Mean-field theory and entanglement in the XYZ model on a star with three arms

Each site has a spin ½ with Pauli matrices X, Y, Z, and a string is a product of these. Is the lowest energy of a product of single-site states also a lower bound on the lowest eigenvalue E₀?
  (a) H = −X₁X₂ − X₁X₃ − X₁X₄ − Y₁Y₂ − Y₁Y₃ − Y₁Y₄ + 2Z₁Z₂ + 2Z₁Z₃ + 2Z₁Z₄
  (b) H = X₁X₂ + X₁X₃ + X₁X₄ + 2Y₁Y₂ + 2Y₁Y₃ + 2Y₁Y₄ + 4Z₁Z₂ + 4Z₁Z₃ + 4Z₁Z₄

Bounds are rounded outwards (lower ones down, upper ones up). Percentages come from the rounded numbers as printed.

(a) Such a product, with Bloch vectors (xᵢ, yᵢ, zᵢ), has the energy E = −x₁x₂ − x₁x₃ − x₁x₄ − y₁y₂ − y₁y₃ − y₁y₄ + 2z₁z₂ + 2z₁z₃ + 2z₁z₄. Each vector has length at most 1, so with one Lagrange multiplier for each site,
  L = 6(x₁² + y₁² + z₁²) + 2(x₂² + y₂² + z₂²) + 2(x₃² + y₃² + z₃²) + 2(x₄² + y₄² + z₄²) ≤ 12,
and completing the squares gives
  2E + L = 2(z₁ + z₂)² + 2(z₁ + z₃)² + 2(z₁ + z₄)² + (1/2)(−x₁ + 2x₂)² + (1/2)(−x₁ + 2x₃)² + (1/2)(−x₁ + 2x₄)² + (9/2)x₁² + (1/2)(−y₁ + 2y₂)² + (1/2)(−y₁ + 2y₃)² + (1/2)(−y₁ + 2y₄)² + (9/2)y₁².
So every product of single-site states, and every mixture of them, has E ≥ −6.

Now allow entanglement, and start from the uniform mixture with Z₁Z₂ = Z₁Z₃ = Z₁Z₄ = −1. With c = cos θ and s = sin θ, U = exp(iθG/2) has U†PU = cP + i·sPG if P anticommutes with G. Apply U in turn for
  G = X₁Y₃Z₄, c₁ = 15/17, s₁ = −8/17
  G = X₁Z₃Y₄, c₂ = 12/13, s₂ = −5/13
  G = X₁Y₂Z₄, c₃ = 12/13, s₃ = −5/13
Only products of the fixed strings have nonzero means in the starting state, so ⟨X₁X₂⟩ = −c₂s₃ = 60/169, ⟨X₁X₃⟩ = −s₁c₂ = 96/221, ⟨X₁X₄⟩ = −c₁s₂c₃ = 900/2873, ⟨Y₁Y₂⟩ = −c₁s₃ = 75/221, ⟨Y₁Y₃⟩ = −s₁c₃ = 96/221, ⟨Y₁Y₄⟩ = −s₂ = 5/13, ⟨Z₁Z₂⟩ = −c₁c₂ = −180/221, ⟨Z₁Z₃⟩ = −c₂c₃ = −144/169, ⟨Z₁Z₄⟩ = −c₁c₃ = −180/221. This gives ⟨H⟩ = −60/169 − 96/221 − 900/2873 − 75/221 − 96/221 − 5/13 + 2·(−180/221) + 2·(−144/169) + 2·(−180/221) ≤ −7.2231. That is 20% deeper than the bound on products. So mean-field theory gives no lower bound, and every ground state is entangled.

On any set of mutually anticommuting strings P, Σ⟨P⟩² ≤ 1, because the operator Σ⟨P⟩P has the mean Σ⟨P⟩² and squares to that same number. These inequalities can be added with weights. The weighted sets
  1 × {X₁X₄, Y₁Y₂, Z₁Z₃}
  1 × {X₁X₂, Y₁Y₃, Z₁Z₄}
  1 × {X₁X₃, Y₁Y₄, Z₁Z₂}
add up to ⟨X₁X₂⟩² + ⟨X₁X₃⟩² + ⟨X₁X₄⟩² + ⟨Y₁Y₂⟩² + ⟨Y₁Y₃⟩² + ⟨Y₁Y₄⟩² + ⟨Z₁Z₂⟩² + ⟨Z₁Z₃⟩² + ⟨Z₁Z₄⟩² ≤ 3. By Cauchy–Schwarz, with each squared coupling divided by its coefficient in that sum,
  ⟨H⟩² ≤ 3·(1 + 1 + 1 + 1 + 1 + 1 + 4 + 4 + 4) = 54,
so all states have ⟨H⟩ ≥ −3√6 ≥ −7.3485.

Hence −7.3485 ≤ E₀ ≤ −7.2231, a gap of 1.7% of the trial energy's depth below the spectrum's mean (at 0). Numerically (uncertified) E₀ ≈ −7.2915, so the upper bound has 55% of the slack.

(b) Here E = x₁x₂ + x₁x₃ + x₁x₄ + 2y₁y₂ + 2y₁y₃ + 2y₁y₄ + 4z₁z₂ + 4z₁z₃ + 4z₁z₄. With
  L = 12(x₁² + y₁² + z₁²) + 4(x₂² + y₂² + z₂²) + 4(x₃² + y₃² + z₃²) + 4(x₄² + y₄² + z₄²) ≤ 24,
we have
  2E + L = 4(z₁ + z₂)² + 4(z₁ + z₃)² + 4(z₁ + z₄)² + (y₁ + 2y₂)² + (y₁ + 2y₃)² + (y₁ + 2y₄)² + 9y₁² + (1/4)(x₁ + 4x₂)² + (1/4)(x₁ + 4x₃)² + (1/4)(x₁ + 4x₄)² + (45/4)x₁².
So every product of single-site states has E ≥ −12.

Now allow entanglement, and start from the uniform mixture with Z₁Z₂ = Z₁Z₃ = Z₁Z₄ = −1. Apply U in turn for
  G = X₁Y₃Z₄, c₁ = 12/13, s₁ = 5/13
  G = X₁Z₃Y₄, c₂ = 12/13, s₂ = 5/13
  G = X₁Y₂Z₃, c₃ = 24/25, s₃ = 7/25
Then ⟨X₁X₂⟩ = −c₁s₃ = −84/325, ⟨X₁X₃⟩ = −s₁c₂c₃ = −288/845, ⟨X₁X₄⟩ = −c₁s₂ = −60/169, ⟨Y₁Y₂⟩ = −c₂s₃ = −84/325, ⟨Y₁Y₃⟩ = −s₁ = −5/13, ⟨Y₁Y₄⟩ = −s₂c₃ = −24/65, ⟨Z₁Z₂⟩ = −c₁c₂ = −144/169, ⟨Z₁Z₃⟩ = −c₂c₃ = −288/325, ⟨Z₁Z₄⟩ = −c₁c₃ = −288/325. This gives ⟨H⟩ = −84/325 − 288/845 − 60/169 + 2·(−84/325) + 2·(−5/13) + 2·(−24/65) + 4·(−144/169) + 4·(−288/325) + 4·(−288/325) ≤ −13.4764. That is 12% deeper than the bound on products, so the ground state is entangled.

The weighted sets
  1 × {X₁X₄, Y₁Y₂, Z₁Z₃}
  1 × {X₁X₂, Y₁Y₃, Z₁Z₄}
  1 × {X₁X₃, Y₁Y₄, Z₁Z₂}
add up to ⟨X₁X₂⟩² + ⟨X₁X₃⟩² + ⟨X₁X₄⟩² + ⟨Y₁Y₂⟩² + ⟨Y₁Y₃⟩² + ⟨Y₁Y₄⟩² + ⟨Z₁Z₂⟩² + ⟨Z₁Z₃⟩² + ⟨Z₁Z₄⟩² ≤ 3. By Cauchy–Schwarz,
  ⟨H⟩² ≤ 3·(1 + 1 + 1 + 4 + 4 + 4 + 16 + 16 + 16) = 189,
so all states have ⟨H⟩ ≥ −3√21 ≥ −13.7478.

Hence −13.7478 ≤ E₀ ≤ −13.4764, a gap of 2.0% of the trial energy's depth below the spectrum's mean (at 0). Numerically E₀ ≈ −13.7178, so the upper bound has 89% of the slack.